Ground state of 8 particles with the Coulomb repulsion 1/r in a 3D harmonic trap

8 identical classical particles move in 3 dimensions, each with the energy U = ρ²/2 at distance ρ from the centre. Each of the 28 pairs adds v = 1/r, with r the straight-line distance. Enclose the lowest energy E₀ over all configurations.

Bounds are rounded outwards (lower ones down, upper ones up). Gaps come from the printed bounds, and shares of the gap are rounded so that they add up.

The tangent in r² at r = 2.01 gives v ≥ 0.74626 − 0.061572r² (rounded outwards). As Σ_pairs r² ≤ 8 Σρ², each particle is left with U − 0.492576ρ² ≥ 0, and E₀ ≥ 20.895.

The best of 600 numerical descents (point group D4d), with its particles grouped by ρ, and with distances and energies from the unrounded positions:
particles | ρ | nearest r | ΣU | Σv within
8 | 1.35 | 1.581 | 7.2881 | 14.5762
The total, verified and rounded up, gives E₀ ≤ 21.865.

Let K(x, x′) = Σ_m K_m(ρ, ρ′) P_m(cos γ), with Legendre polynomials of the angle γ at the centre. If each K_m is a positive semidefinite form in a few functions of ρ, then Σ_ij K, with i = j included, is a sum of squares. Subtracting it and sharing the one-body terms among the pairs gives E₀ ≥ 28 min [v − 2K(x, x′) + W(x) + W(x′)] with W = [U − K(x, x)]/7. With functions adapted to the trial configuration above, a semidefinite program picks K at sampled positions, and the minimum is then bounded rigorously on small cells, and far out by the growth of U. Its dual, the relaxed optimum, is a pair distribution that no configuration need have. The table gives its (uncertified) particle count and mean ρ. Gaps are relative to 8a|v′(a)| = 5.06, with a = 1.58 the median nearest distance.
functions for m = 0, 1, … | relaxed optimum | lower bound | gap | seconds
3 1 | 8 at 1.32 | 20.998 | 17% | 5.7
3 1 1 1 | 8 at 1.29 | 21.609 | 5.1% | 6.1
4 2 2 1 1 | 8 at 1.35 | 21.837 | 0.55% | 8.0
4 3 2 2 1 1 1 | 8 at 1.35 | 21.837 | 0.55% | 8.7
5 3 3 3 2 2 1 1 1 | 8 at 1.35 | 21.843 | 0.43% | 7.8

A harmonic costs nothing on a thin shell where its own sum vanishes. On the trial's largest row, the unrounded angles give Σ_ij P_m(cos γ) = 0, 0.05, 0, 8.82, 21.9, 4.12, 4.71, 1.93 for m = 1 to 8. Of the best kernel's gap of 0.022 (with shares from unrounded values), 65% is the trial's Σ_ij K, led by m = 7 (47%) and m = 2 (18%). Passing from sampled positions to whole cells loses 2%, and the rest is pairs above the minimum.

In all, 21.843 ≤ E₀ ≤ 21.865, a gap of 0.43% against the tangent's 19%.